A spin-7 Bose gas with collision energies 7, 3, 0, 2, 8, 4, 3, 3: bounds for all particle numbers

N bosons of spin f = 7 share one spatial mode, so each has 15 states. With n_F the number of pairs of total spin F = 0, 2, 4, 6, 8, 10, 12, 14,
H = 7 n₀ + 3 n₂ + 2 n₆ + 8 n₈ + 4 n₁₀ + 3 n₁₂ + 3 n₁₄.
Bound the ground-state energy E_N for every N, and the energy per pair e = lim 2E_N/N².

Bounds are rounded outwards (lower ones down, upper ones up), and the certificate's constant and x_F terms down. Gaps and percentages come from the printed numbers, and pair fractions are rounded to sum to 1.

The energy per pair is linear in the fractions x_F of pairs with each F, and any condensate bounds it from above. In one Zeeman state the x_F are squared Clebsch–Gordan coefficients, and the energies are about 3 for |7⟩, 3 for |6⟩, 3.344 for |5⟩, 4.530 for |4⟩, 3.646 for |3⟩, 3.075 for |2⟩, 3.256 for |1⟩ and 3.539 for |0⟩. The lowest has x = (0, 0, 0, 0, 0, 0, 13/27, 14/27). Among all superpositions of two Zeeman states, the following have the two lowest interior minima. The state √p |7⟩ + √(1 − p) |−6⟩ has 3 p² + 3 (1 − p)² + (129842/37145) p(1 − p), which is 88178/37145 ≤ 2.374 at p = 1/2. The state √p |7⟩ + √(1 − p) |−7⟩ has at most 3 p² + 3 (1 − p)² + 5.1560 p(1 − p), which is at most 2.789 at p = 1/2. A search over all 15 amplitudes finds nothing below the best of these, so e ≤ 2.374, with x ≈ (0, 0.096, 0.221, 0.144, 0.036, 0.003, 0.120, 0.380).

For k = 1, …, 14, the rank-k multipole's square, N + 2 Σ R_k(F) n_F with the 6j symbol R_k(F) = 15{7 7 F; 7 7 k}, isn't negative. So G_k = Σ R_k(F) x_F ≥ −1/(N − 1), which tends to 0. Minimizing over the x_F under such conditions bounds e from below. Start from e ≥ 0 at x₄ = 1, and each time impose the violated one that gains most. Only the closest runners-up are named, and bounds come from the unrounded minima.
1. G₁ = (−56 x₀ − 53 x₂ − 46 x₄ − 35 x₆ − 20 x₈ − x₁₀ + 22 x₁₂ + 49 x₁₄)/56 is −23/28 there. Imposing G₁ ≥ 0 gives e ≥ 1.452, at x₄ = 49/95 and x₁₄ = 46/95. In its place, G₆ (which was −0.43) would give 1.385, G₉ (which was −0.28) would give 1.144 and G₁₁ (which was −0.23) would give 1.005.
2. G₁₁ ≈ −x₀ + 0.4559 x₂ − 0.2299 x₄ − 0.0426 x₆ + 0.3713 x₈ + 0.1123 x₁₀ + 0.0069 x₁₂ + 5×10⁻⁵ x₁₄ is −0.119 there. Imposing G₁₁ ≥ 0 gives e ≥ 1.996, at x₂ ≈ 0.169, x₄ ≈ 0.335 and x₁₄ ≈ 0.496. In its place, G₉ (which was −0.14) would give 1.973, G₆ (which was −0.20) would give 1.797 and G₁₂ (which was −0.093) would give 1.726.
3. G₁₂ ≈ x₀ − 0.2668 x₂ − 0.1796 x₄ + 0.4002 x₆ + 0.2117 x₈ + 0.0296 x₁₀ + 0.0011 x₁₂ + 5×10⁻⁶ x₁₄ is −0.105 there. Imposing G₁₂ ≥ 0 gives e ≥ 2.163, at x₂ ≈ 0.127, x₄ ≈ 0.218, x₆ ≈ 0.183 and x₁₄ ≈ 0.472. In its place, G₆ (which was −0.10) would give 2.122.
4. G₁₀ ≈ x₀ − 0.5065 x₂ + 0.3929 x₄ − 0.3331 x₆ + 0.2083 x₈ + 0.2637 x₁₀ + 0.0296 x₁₂ + 0.0003 x₁₄ is −0.039 there. Imposing G₁₀ ≥ 0 gives e ≥ 2.266, at x₂ ≈ 0.10489, x₄ ≈ 0.21767, x₆ ≈ 0.16165, x₁₀ ≈ 0.08087 and x₁₄ ≈ 0.43492. In its place, G₆ (which was −0.023) would give 2.188.
5. G₆ = (369512 x₀ + 29051 x₂ − 159158 x₄ + 70665 x₆ + 62700 x₈ − 123101 x₁₀ + 147862 x₁₂ + 20449 x₁₄)/369512 is −0.0575 there. Imposing G₆ ≥ 0 gives e ≥ 2.301, at x₂ ≈ 0.099, x₄ ≈ 0.204, x₆ ≈ 0.152, x₁₀ ≈ 0.064, x₁₂ ≈ 0.132 and x₁₄ ≈ 0.349.
All 14 now hold. As Σ x_F = 1,
7 x₀ + 3 x₂ + 2 x₆ + 8 x₈ + 4 x₁₀ + 3 x₁₂ + 3 x₁₄ ≥ 2.301 + 0.7586 G₁ + 8.671 G₁₁ + 3.692 G₁₂ + 3.157 G₁₀ + 0.6085 G₆ + 6.6711 x₀ + 1.2081 x₈,
so for every N, 2.301 N(N − 1) − 16.8871 N ≤ 2E_N ≤ (88178/37145) N(N − 1). This certificate is rounded.

Unrounded, the best condensate has, for k ≤ 8, G₁ ≈ 0.0045, G₂ ≈ 0.41, G₃ ≈ 0.082, G₄ ≈ 0.021, G₅ ≈ 0.15, G₆ ≈ 0.014, G₇ ≈ 0.080, G₈ ≈ 0.015. With its energy rounded up to 2.374, the excess of 0.073 over 2.301 comes from the certificate's terms (multiplier times value in the unrounded state), led by 1.2081·0.0357 for x₈ (59%), 8.671·0.00105 for G₁₁ (12%), 0.6085·0.0138 for G₆ (12%), 3.157·0.00263 for G₁₀ (11%) and 0.7586·0.00446 for G₁ (5%).

Any q of the bosons have at least the q-particle ground energy, so that energy per pair also bounds e. It can be taken for the plain H, or after subtracting the best multiples of the G_k.
q | levels | e ≥, plain | e ≥, with G_k | gap | time
2 | 8 | 0.000 | 2.301 | 6.0% | 2 ms
3 | 32 | 1.388 | 2.301 | 6.0% | 0.2 s
4 | 126 | 1.516 | 2.301 | 6.0% | 0.8 s
Gaps are shares of 43/12 − 2.374, the gain over the mean pair energy. So 2.301 ≤ e ≤ 2.374. With the energy capped at that upper bound, the linear program proves that the optimal condensate has x₀ ≤ 0.011 and a spin per boson, √(56 G₁), of at most 2.32.

At finite N, the bounds on E_N are:
N | ≥ (same certificate) | ≥ (linear program at this N) | ≤ (diagonalization) | ≤ (condensate)
4 | −20.0 | 5.1 | 9.1 | 14.3
5 | −19.3 | 10.4 | 18.6 | 23.8
6 | −16.2 | 17.8 | 29.1 | 35.7
8 | −3.2 | 38.2 | 58.2 | 66.5